Ground state of 18 particles with the Yukawa repulsion exp(−2r)/r in a 3D harmonic trap

18 identical classical particles move in 3 dimensions, each with the energy U = ρ²/2 at distance ρ from the centre. Each of the 153 pairs adds v = exp(−2r)/r, with r the straight-line distance. Enclose the lowest energy E₀ over all configurations.

Bounds are rounded outwards (lower ones down, upper ones up). Gaps come from the printed bounds.

The tangent in r² at r = 1.52 gives v ≥ 0.09504 − 0.027515r² (rounded outwards). As Σ_pairs r² ≤ 18 Σρ², each particle is left with U − 0.49527ρ² ≥ 0, and E₀ ≥ 14.54.

The best of 600 numerical descents (point group D5h), with its particles grouped by ρ, and with distances and energies from the unrounded positions:
particles | ρ | nearest r | ΣU | Σv within
1 | 0 | 1.2 | 0 | 0
17 | 1.2 to 1.21 | 1.02 to 1.06 | 12.2739 | 5.9283
Pairs between rows add 1.2792. The total, verified and rounded up, gives E₀ ≤ 19.482.

Let K(x, x′) = Σ_m K_m(ρ, ρ′) P_m(cos γ), with Legendre polynomials of the angle γ at the centre. If each K_m is a positive semidefinite form in a few functions of ρ, then Σ_ij K, with i = j included, is a sum of squares. Subtracting it and sharing the one-body terms among the pairs gives E₀ ≥ 153 min [v − 2K(x, x′) + W(x) + W(x′)] with W = [U − K(x, x)]/17. With functions adapted to the trial configuration above, a semidefinite program picks K at sampled positions, and the minimum is then bounded rigorously on small cells, and far out by the growth of U. Its dual, the relaxed optimum, is a pair distribution that no configuration need have. The table gives its (uncertified) particle count and mean ρ in zones cut midway between the rows above. Gaps are relative to 18a|v′(a)| = 6.98, with a = 1.02 the median nearest distance.
functions for m = 0, 1, … | relaxed optimum | lower bound | gap | seconds
3 1 1 | 1.21 at 0.2, 16.79 at 1.07 | 15.91 | 51% | 6.1
4 2 1 1 1 | 0.09 at 0.28, 17.91 at 1.08 | 17.91 | 23% | 7.8
4 3 2 2 1 1 1 | 1.3 at 0.15, 16.7 at 1.2 | 19.239 | 3.5% | 7.2
5 4 3 3 2 2 1 1 1 | 1.02 at 0.02, 16.98 at 1.2 | 19.397 | 1.2% | 8.9
6 4 4 3 3 2 2 2 1 1 1 0 1 | 1.06 at 0.06, 16.94 at 1.2 | 19.411 | 1.0% | 11

A harmonic costs nothing on a thin shell where its own sum vanishes. On the trial's largest row, the unrounded angles give Σ_ij P_m(cos γ) = 0, 0.01, 0, 0.08, 1.79, 3.44, 64.95, 33.32, 0.01, 14.58, 3.94, 5.56 for m = 1 to 12. Of the best kernel's gap of 0.071 (with shares from unrounded values), 42% is the trial's Σ_ij K, led by m = 5 (26%) and m = 6 (10%). Passing from sampled positions to whole cells loses 9%, and the rest is pairs above the minimum.

The number n of particles with ρ < 0.625 is 1 in the trial and 1.06 in the best kernel's relaxed optimum. Once n is fixed, pairs with two, one or no particles there can have separate minima. For n = 1 a new kernel gives 17 × 0.126572 + 136 × 0.126934 ≥ 19.414. One more kernel is made for n = 0 and one for n = 2 to 18 together (34 s in all), and each n takes the best bound from any kernel, the earlier ones included:
n | E, at least
0 | 19.602
1 | 19.414
2 | 19.467
3 | 19.553
4 to 18 | 19.639
Bounds above 19.482 rule out all but n = 1 and 2 for a ground state. In all, 19.414 ≤ E₀ ≤ 19.482, a gap of 0.97% against the tangent's 71%.